H in a cavity of radius 15 and in an electric field of 0.006, m = 2: a lower bound from the local energy, built term by term

An electron moves at distance r from a nucleus of charge 1 fixed at the origin. An electric field of 0.006 is parallel to z. A hard wall confines it to r ≤ 15. E is the lowest level with angular momentum 2 about the z axis. In atomic units
  H = −∇²/2 + V, with V = 3z/500 − 1/r.
A large variational calculation gives E ≈ −0.0540383 (computed). The task is to prove a lower bound without a basis set.

The configurations are |z| ≤ r with r ≤ 15. The lowest state is unique and has no nodes beyond those that its symmetry forces, so it is χ times a function of r and z, where χ = (x + iy)². As ∇²χ = 0, ∇²(χf) = χΔf, where Δf = ∇²f + 2∇χ·∇f/χ. Then
  |∇r|² = 1, |∇z|² = 1, ∇r·∇z = z/r, Δr = 6/r, Δz = 0.

The local energy of φ = χ exp(−S) is
  W = Hφ/φ = V + ΔS/2 − |∇S|²/2.
For any state ψ of this form, integration by parts gives ⟨ψ|H − W|ψ⟩ = ∫|∇ψ − ψ∇φ/φ|²/2 ≥ 0, so E ≥ inf W (Barta's inequality). Here S must be finite inside the region. It may have cusps, but no kink across a surface, which would add a delta function to W. W is concave in the coefficients of S, so optimizing them is a convex problem with one constraint for each configuration, and only a few constraints are active. Adding a multiple of f to S changes W at the rate Δf/2 − ∇S·∇f. It can raise the best bound by at most its coefficient times the sum of these rates, weighted by the active constraints' Lagrange multipliers. Limits are for ε → 0⁺. Where W diverges, the constraint is that its leading coefficient is not negative, and the rates are those of that coefficient. The rates use the printed coefficients. Multipliers and optimized values are only computed. The multipliers add up to 1, apart from those where W diverges, and negligible ones are left out. “Proved” means that W ≥ the bound, with its denominators cleared, was verified rigorously for all configurations by Bernstein subdivision. Proved bounds are rounded down, and the gaps and their percentages come from the bounds and E as printed.

Start with S = αr + βz + γ ln(15 − r), for which
  W = (3α − 1)/r − β²/2 + 3z/500 − 3γ/(r(15 − r)) − γ/(2(15 − r)²) − (α − γ/(15 − r))²/2 − βz(α − γ/(15 − r))/r.
With γ = −0.7, β = 0.124 and α = 0.305, E ≥ −0.0685 is proved, which leaves a gap of 0.014 to the computed E.
At the optimum, the active constraints are:
  (1) r = 11.6, z = −11.6 (along −z): multiplier 0.59
  (2) r = 3.6, z = 3.6 (along +z): multiplier 0.35
  (3) r = 13.6, z = 13.6 (along +z): multiplier 0.06
Constraint (1) lies on z = −r, where
  W = (3α − 1)/r − 3r/500 − 3γ/(r(15 − r)) − γ/(2(15 − r)²) − (α − β − γ/(15 − r))²/2.

Each new term comes from a scan of simple ones, with constants sized from the variational wave function. Every candidate in turn is added, with all the coefficients roughly optimized, and one is picked by how much of the gap it closes, with a penalty for a long Δf. The other candidates shown are sampled afterwards, favouring those that gain, but leaving out any that beat it or nearly tie. Pairs of the candidates shown are tried too, though some may be skipped. A pair is kept only if it looks clearly better than those tried that include the term picked and have no tiny coefficient. The search also tries dropping a term that it added earlier, or changing any constant in it. These tries are reported only when they are adopted.

Round 1. About 40 candidates are tried for a term δf, including these:
  f = r³z, Δf = 30rz.
  f = z², Δf = 2.
  f = 1/(10 + r − z), Δf = −6/(r(10 + r − z)²) + 4/(10 + r − z)³ − 4z/(r(10 + r − z)³).
  f = rz², Δf = 2r + 10z²/r.
With all the coefficients optimized again:
  f | rates at (1), (2), (3) | weighted sum | best δ | bound
  r³z | 400, 100, −6600 | −130 | no gain (meaning under about 1% of what is left to gain)
  z² | −8.0, −2.5, −24 | −7.0 | −0.0019 | −0.0645
  1/(10 + r − z) | 0.00058, −0.0083, −0.0022 | −0.0027 | −8.6 | −0.0582
  rz² | −87, 2.5, −430 | −76 | −0.00018 | −0.0649
Keep 1/(10 + r − z), so that S = αr + βz + γ ln(15 − r) + δ/(10 + r − z).
With δ = −9, γ = −0.8, β = 0.153 and α = 0.233, E ≥ −0.0584 is proved, which leaves a gap of 0.0044.
At the optimum, the active constraints are:
  (1) r = 10, z = −8 (at 143° to +z): multiplier 0.58
  (2) r = 5.9, z = 0.3 (at 87° to +z): multiplier 0.34
  (3) r = 13.6, z = 10.5 (at 39° to +z): multiplier 0.08

Round 2. About 40 candidates are tried for a term ηf, including these:
  f = ln(3 + r), Δf = 6/(r(3 + r)) − 1/(3 + r)².
  f = r³z.
  f = rz, Δf = 8z/r.
  f = z/(200 + r²), Δf = 8r²z/(200 + r²)³ − 18z/(200 + r²)².
  f = rz².
  f = z²/(30 + r)², Δf = 2/(30 + r)² − 20z²/(r(30 + r)³) + 6z²/(30 + r)⁴.
  f = r²z², Δf = 2r² + 22z².
With all the coefficients optimized again:
  f | rates at (1), (2), (3) | weighted sum | best η | bound
  ln(3 + r) | −0.0023, 0.0099, −0.045 | −0.0016 | −0.16 | −0.0581
  r³z | −320, −12, −5200 | −610 | −0.0000068 | −0.0561
  rz | 0.95, −0.70, −17 | −1.0 | −0.0023 | −0.0572
  z/(200 + r²) | 0.00077, −0.00059, −0.00068 | 0.00019 | 8.6 | −0.0575
  rz² | −5.8, 5.5, −270 | −23 | −0.000084 | −0.0574
  z²/(30 + r)² | −0.0015, 0.00071, −0.0063 | −0.0011 | −1.3 | −0.0577
  r²z² | 140, 33, −4400 | −260 | −0.0000047 | −0.0576
Keep r³z, so that S = αr + βz + γ ln(15 − r) + δ/(10 + r − z) + ηr³z.
With η = −0.000007, δ = −10, γ = −0.94, β = 0.15 and α = 0.22, E ≥ −0.0562 is proved, which leaves a gap of 0.0022.
At the optimum, the active constraints are:
  (1) r = 5.7, z = −0.4 (at 94° to +z): multiplier 0.56
  (2) r = 11.5, z = −5.9 (at 121° to +z): multiplier 0.42
  (3) r = 14, z = 7 (at 60° to +z): multiplier 0.02

Round 3. About 35 candidates are tried for a term ζf, including these:
  f = z/(200 + r²).
  f = z².
  f = z³/r², Δf = 6z/r² − 18z³/r⁴.
  f = z²/(3 + r)², Δf = 2/(3 + r)² − 20z²/(r(3 + r)³) + 6z²/(3 + r)⁴.
  f = z/(10 + r), Δf = 2z/(10 + r)³ − 8z/(r(10 + r)²).
  f = ln(200 + r² − z²), Δf = 12/(200 + r² − z²) − 4r²/(200 + r² − z²)² + 4z²/(200 + r² − z²)².
With all the coefficients optimized again:
  f | rates at (1), (2), (3) | weighted sum | best ζ | bound
  z/(200 + r²) | −0.00033, 0.00026, −0.00051 | −0.000086 | −13 | −0.05537
  z² | 1.07, −0.650, −8.51 | 0.16 | no gain
  z³/r² | −0.038, −0.040, −0.18 | −0.042 | −0.0015 | −0.05605
  z²/(3 + r)² | 0.014, −0.00030, −0.011 | 0.0075 | 0.085 | −0.05559
  z/(10 + r) | −0.0049, 0.0046, −0.017 | −0.0012 | −0.55 | −0.05564
  ln(200 + r² − z²) | 0.0071, −0.012, −0.056 | −0.0022 | −0.045 | −0.05604
Keep z/(200 + r²), so that S = αr + βz + γ ln(15 − r) + δ/(10 + r − z) + ηr³z + ζz/(200 + r²).
With ζ = −13, η = −0.000011, δ = −6, γ = −0.9, β = 0.19 and α = 0.2364, E ≥ −0.0554 is proved, which leaves a gap of 0.0014.
At the optimum, the active constraints are:
  (1) r = 11.8, z = −2.7 (at 103° to +z): multiplier 0.55
  (2) r = 4.6, z = −0.9 (at 101° to +z): multiplier 0.39
  (3) r = 8.5, z = −8.5 (along −z): multiplier 0.06

Round 4. About 30 candidates are tried for a term κf, including these:
  f = r³, Δf = 24r.
  f = ln(200 + r² − z²).
  f = z².
  f = ln(10 + r), Δf = 6/(r(10 + r)) − 1/(10 + r)².
  f = r² − z², Δf = 12.
  f = z²/r, Δf = 2/r − 8z²/r³.
With all the coefficients optimized again:
  f | rates at (1), (2), (3) | weighted sum | best κ | bound
  r³ | −69, 35, 48 | −21 | −0.000062 | −0.05444
  ln(200 + r² − z²) | −0.020, 0.012, 0.03 | −0.0045 | −0.079 | −0.05516
  z² | 1.0, 1.1, −3.3 | 0.78 | 0.00038 | −0.05511
  ln(10 + r) | −0.0125, 0.0200, 0.00406 | 0.0012 | 0.67 | −0.05494
  r² − z² | −5.9, 2.9, 6 | −1.8 | −0.00037 | −0.05489
  z²/r | 0.094, 0.21, −0.60 | 0.098 | 0.0044 | −0.05511
Keep r³, so that S = αr + βz + γ ln(15 − r) + δ/(10 + r − z) + ηr³z + ζz/(200 + r²) + κr³.
With κ = −0.00006, ζ = −17, η = −0.0000145, δ = −3, γ = −0.989, β = 0.2018 and α = 0.24557, E ≥ −0.05445 is proved, which leaves a gap of 0.00041.
At the optimum, the active constraints are:
  (1) r = 8.4, z = −1.9 (at 103° to +z): multiplier 0.63
  (2) r = 8, z = −8 (along −z): multiplier 0.13
  (3) r = 4.3, z = 1.1 (at 75° to +z): multiplier 0.13
  (4) r = 13.2, z = −4.3 (at 109° to +z): multiplier 0.11

Round 5. About 30 candidates are tried for a term νf, including these:
  f = z/(30 + r²), Δf = 8r²z/(30 + r²)³ − 18z/(30 + r²)².
  f = z²/(30 + r), Δf = 2/(30 + r) − 10z²/(r(30 + r)²) + 2z²/(30 + r)³.
  f = r² − z².
  f = ln(20 + r² − z²), Δf = 12/(20 + r² − z²) − 4r²/(20 + r² − z²)² + 4z²/(20 + r² − z²)².
  f = z².
  f = r²/(30 + r), Δf = 14/(30 + r) − 10r/(30 + r)² + 2r²/(30 + r)³.
With all the coefficients optimized again:
  f | rates at (1), (2), (3), (4) | weighted sum | best ν | bound
  z/(30 + r²) | −0.00032, 0.0047, −0.0060, −0.00079 | −0.00046 | −0.51 | −0.05434
  z²/(30 + r) | 0.029, −0.093, 0.016, −0.00027 | 0.0082 | no gain
  r² − z² | −0.192, 6, 3.15, −12.6 | −0.32 | no gain
  ln(20 + r² − z²) | −0.020, 0.3, 0.060, −0.082 | 0.025 | 0.00051 | −0.05443
  z² | 1.1, −2.9, 0.57, −0.18 | 0.37 | 0.000021 | −0.05443
  r²/(30 + r) | 0.015, 0.065, 0.097, −0.26 | 0.0019 | 0.015 | −0.05442
Keep z/(30 + r²), so that S = αr + βz + γ ln(15 − r) + δ/(10 + r − z) + ηr³z + ζz/(200 + r²) + κr³ + νz/(30 + r²).
With ν = −0.5, κ = −0.000064, ζ = −13, η = −0.0000134, δ = −2.4, γ = −0.993, β = 0.18986 and α = 0.247, E ≥ −0.05436 is proved, which leaves a gap of 0.00032.
At the optimum, the active constraints are:
  (1) r = 6.6, z = 1 (at 81° to +z): multiplier 0.508
  (2) r = 12.2, z = −5.2 (at 115° to +z): multiplier 0.25
  (3) r = 7.3, z = −7.3 (along −z): multiplier 0.24
  (4) r = 14.54, z = 7 (at 61° to +z): multiplier 0.002

Round 6. About 25 candidates are tried for a term τf, including these:
  f = z³/r².
  f = ln(200 + r²), Δf = 14/(200 + r²) − 4r²/(200 + r²)².
  f = ln(20 + r² − z²).
  f = r² − z².
  f = r²/(30 + r).
With all the coefficients optimized again:
  f | rates at (1), (2), (3), (4) | weighted sum | best τ | bound
  z³/r² | 0.055, −0.060, 1.1, −0.29 | 0.28 | 0.00040 | −0.05426
  ln(200 + r²) | 0.00632, −0.0201, 0.0126, −0.154 | 0.00090 | 0.071 | −0.05430
  ln(20 + r² − z²) | −0.0019, −0.053, 0.3, −0.26 | 0.057 | 0.0031 | −0.05427
  r² − z² | 1.2, −5.8, 6, −46 | 0.51 | 0.000080 | −0.05431
  r²/(30 + r) | 0.0406, −0.133, 0.0803, −1.18 | 0.0043 | 0.014 | −0.05430
Keep z³/r², so that S = αr + βz + γ ln(15 − r) + δ/(10 + r − z) + ηr³z + ζz/(200 + r²) + κr³ + νz/(30 + r²) + τz³/r².
With τ = 0.0004, ν = −0.54, κ = −0.000066, ζ = −13.3, η = −0.0000136, δ = −2.3, γ = −0.995, β = 0.191 and α = 0.24734, E ≥ −0.05427 is proved, which leaves a gap of 0.00023.

In all, S = 0.24734r + 0.191z − 0.995 ln(15 − r) − 2.3/(10 + r − z) − 0.0000136r³z − 13.3z/(200 + r²) − 0.000066r³ − 0.54z/(30 + r²) + 0.0004z³/r²
gives E ≥ −0.05427. The gap is 1.6% of the first one. Optimized, all the terms give −0.05426, and leaving out one that was added earlier would give:
  without 1/(10 + r − z): −0.0564
  without r³z: −0.0567
  without z/(200 + r²): −0.05513
  without r³: −0.05530
  without z/(30 + r²): −0.05443